Testing the largest local energy for a well between two plateaus

(a) A particle on the line has H = −d²/dx² + V with V = 12 tanh⁴x + (1/2) tanh²x + 2 tanh x (ħ²/2m = 1). E₀ is its lowest energy. Put t = tanh x ∈ (−1, 1), so that t′ = 1 − t² and V = 12t⁴ + t²/2 + 2t, which tends to 21/2 on the left and 29/2 on the right. Let φ > 0 have −φ′/φ = W, where W = 4t. Prove or refute the claim E₀ ≤ sup Hφ/φ.
(b) A particle on the line has H = −d²/dx² + V with V = 12 tanh⁴x + (1/2) tanh²x + 4 tanh x (ħ²/2m = 1). Put t = tanh x ∈ (−1, 1), so that t′ = 1 − t² and V = 12t⁴ + t²/2 + 4t, which tends to 17/2 on the left and 33/2 on the right. Let φ > 0 have −φ′/φ = W, where W = 3t + 1/2. The rest is as in (a).
(c) A particle on the line has H = −d²/dx² + V with V = 12 tanh⁴x + (1/2) tanh²x + 9 tanh x (ħ²/2m = 1). Put t = tanh x ∈ (−1, 1), so that t′ = 1 − t² and V = 12t⁴ + t²/2 + 9t, which tends to 7/2 on the left and 43/2 on the right. Let φ > 0 have −φ′/φ = W, where W = 4t + 3/2. The rest is as in (a).

Bounds are rounded outwards (lower ones down, upper ones up). Gaps and percentages come from the rounded numbers as printed.

(a) The local energy is U = Hφ/φ = V + W′ − W². Here
  W′ = 4 − 4t² and W² = 16t²
  U = 12t⁴ − 39t²/2 + 2t + 4
  811/200 − U = −12t⁴ + 39t²/2 − 2t + 11/200 = (t − 1/20)²[(1 − t)(12t + 66/5) + 1799/300] + (16/75)(t − 29/160)² ≥ 0
so sup U ≤ 811/200 = 4.055. As W runs from −4 to 4, φ decays and its energy is an average of U, and the claim is true.

The other half of Barta's inequality, E₀ ≥ inf U, holds for any other W too, and needs no decay. With W = kt³ + bt + a, U = −k²t⁶ + (−2bk − 3k + 12)t⁴ − 2akt³ + (−b² − b + 3k + 1/2)t² + (2 − 2ab)t + b − a², and inf U is largest near a = 0.451, b = 1.91 and k = 1.24. For W = 5t³/4 + 19t/10 + 9/20,
  W′ = −15t⁴/4 + 37t²/20 + 19/10 and W² = 25t⁶/16 + 19t⁴/4 + 9t³/8 + 361t²/100 + 171t/100 + 81/400
  U = −25t⁶/16 + 7t⁴/2 − 9t³/8 − 63t²/50 + 29t/100 + 679/400
  U − 38/25 = (t + 2/5)²[(1 − t)[(t − 2/3)²(25t/16 + 457/192) + (1/64)(t + 4/3)² + 1/540] + 199/60400] + (441/15100)(t − 67/210)² ≥ 0
so E₀ ≥ 38/25 = 1.52.

Upper bound. Take ψ = χ = e^(−x/2) (sech x)^(5/2), so that ψ′/χ = −5t/2 − 1/2. Averaging over the normalized χ², (n + 5)⟨tⁿ⁺¹⟩ = n⟨tⁿ⁻¹⟩ − ⟨tⁿ⟩, so ⟨t⟩ = −1/5, ⟨t²⟩ = 1/5 and ⟨t⁴⟩ = 3/35. Then
  kinetic = ⟨25t²/4 + 5t/2 + 1/4⟩ = 5/4 − 1/2 + 1/4 = 1
  potential = ⟨12t⁴ + t²/2 + 2t⟩ = 36/35 + 1/10 − 2/5 = 51/70
and E₀ ≤ 1 + 51/70 = 121/70 < 1.729.

So 1.520 ≤ E₀ ≤ 1.729, a gap of 9.7% of the zero-point energy (2.16). Numerically (uncertified) E₀ ≈ 1.6921. On the same scale the lower bound misses it by 8.0%, and the upper bounds 4.055 and 1.729 by 109% and 1.7%.

(b) Here
  W′ = 3 − 3t² and W² = 9t² + 3t + 1/4
  U = 12t⁴ − 23t²/2 + t + 11/4
  17/4 − U = −12t⁴ + 23t²/2 − t + 3/2 = (1 − t)[(t + 1)(12t² + 1/2) + 1] ≥ 0
so sup U ≤ 17/4 = 4.25. As W runs from −5/2 to 7/2, φ decays and its energy is an average of U, and the claim is true.

With W = kt³ + bt + a, U = −k²t⁶ + (−2bk − 3k + 12)t⁴ − 2akt³ + (−b² − b + 3k + 1/2)t² + (4 − 2ab)t + b − a², and inf U is largest near a = 0.816, b = 2.02 and k = 1.11. For W = 9t³/8 + 2t + 3/4,
  W′ = −27t⁴/8 + 11t²/8 + 2 and W² = 81t⁶/64 + 9t⁴/2 + 27t³/16 + 4t² + 3t + 9/16
  U = −81t⁶/64 + 33t⁴/8 − 27t³/16 − 17t²/8 + t + 23/16
  U − 13/16 = (t + 1/2)²[(1 − t)[(t − 5/6)²(81t/64 + 135/64) + (69/128)(1 − t)] + 1/4] + (7/1024)(t + 3)² ≥ 0
so E₀ ≥ 13/16 > 0.812.

Upper bound. Take ψ = χ = e^(−x) sech³x, so that ψ′/χ = −3t − 1. Averaging over the normalized χ², (n + 6)⟨tⁿ⁺¹⟩ = n⟨tⁿ⁻¹⟩ − 2⟨tⁿ⟩, so ⟨t⟩ = −1/3, ⟨t²⟩ = 5/21 and ⟨t⁴⟩ = 1/9. Then
  kinetic = ⟨9t² + 6t + 1⟩ = 15/7 − 2 + 1 = 8/7
  potential = ⟨12t⁴ + t²/2 + 4t⟩ = 4/3 + 5/42 − 4/3 = 5/42
and E₀ ≤ 8/7 + 5/42 = 53/42 < 1.262.

So 0.812 ≤ E₀ ≤ 1.262, a gap of 18% of the zero-point energy (2.44). Numerically (uncertified) E₀ ≈ 1.2167. On the same scale the lower bound misses it by 17%, and the upper bounds 4.250 and 1.262 by 124% and 1.9%.

(c) Here
  W′ = 4 − 4t² and W² = 16t² + 12t + 9/4
  U = 12t⁴ − 39t²/2 − 3t + 7/4
  15/8 − U = −12t⁴ + 39t²/2 + 3t + 1/8 = (t + 1/12)²[(t + 1)(14 − 12t) + 13/4] + 2(t + 1/36)² + 19/5184 ≥ 0
so sup U ≤ 15/8 = 1.875. As W runs from −5/2 to 11/2, φ decays and its energy is an average of U, and the claim is true.

With W = kt² + bt + a, U = (12 − k²)t⁴ − (2bk + 2k)t³ + (−2ak − b² − b + 1/2)t² + (−2ab + 2k + 9)t + b − a², and inf U is largest near a = 1.54, b = 1.27 and k = −2.32. For W = −7t²/3 + 7t/6 + 3/2,
  W′ = 14t³/3 − 7t²/6 − 14t/3 + 7/6 and W² = 49t⁴/9 − 49t³/9 − 203t²/36 + 7t/2 + 9/4
  U = 59t⁴/9 + 91t³/9 + 179t²/36 + 5t/6 − 13/12
  U + 278/243 = (t + 2/3)²[(59/9)(t + 37/354)² + 637/19116] + (41/324)(t + 1/3)² ≥ 0
so E₀ ≥ −278/243 > −1.145.

Upper bound. Take ψ = χ = e^(−2x) (sech x)^(7/2), so that ψ′/χ = −7t/2 − 2. Averaging over the normalized χ², (n + 7)⟨tⁿ⁺¹⟩ = n⟨tⁿ⁻¹⟩ − 4⟨tⁿ⟩, so ⟨t⟩ = −4/7, ⟨t²⟩ = 23/56 and ⟨t⁴⟩ = 83/336. Then
  kinetic = ⟨49t²/4 + 14t + 4⟩ = 161/32 − 8 + 4 = 33/32
  potential = ⟨12t⁴ + t²/2 + 9t⟩ = 83/28 + 23/112 − 36/7 = −221/112
and E₀ ≤ 33/32 − 221/112 = −211/224 < −0.941.

So −1.145 ≤ E₀ ≤ −0.941, a gap of 7.5% of the zero-point energy (2.71). Numerically (uncertified) E₀ ≈ −0.9909. On the same scale the lower bound misses it by 5.7%, and the upper bounds 1.875 and −0.941 by 106% and 1.8%.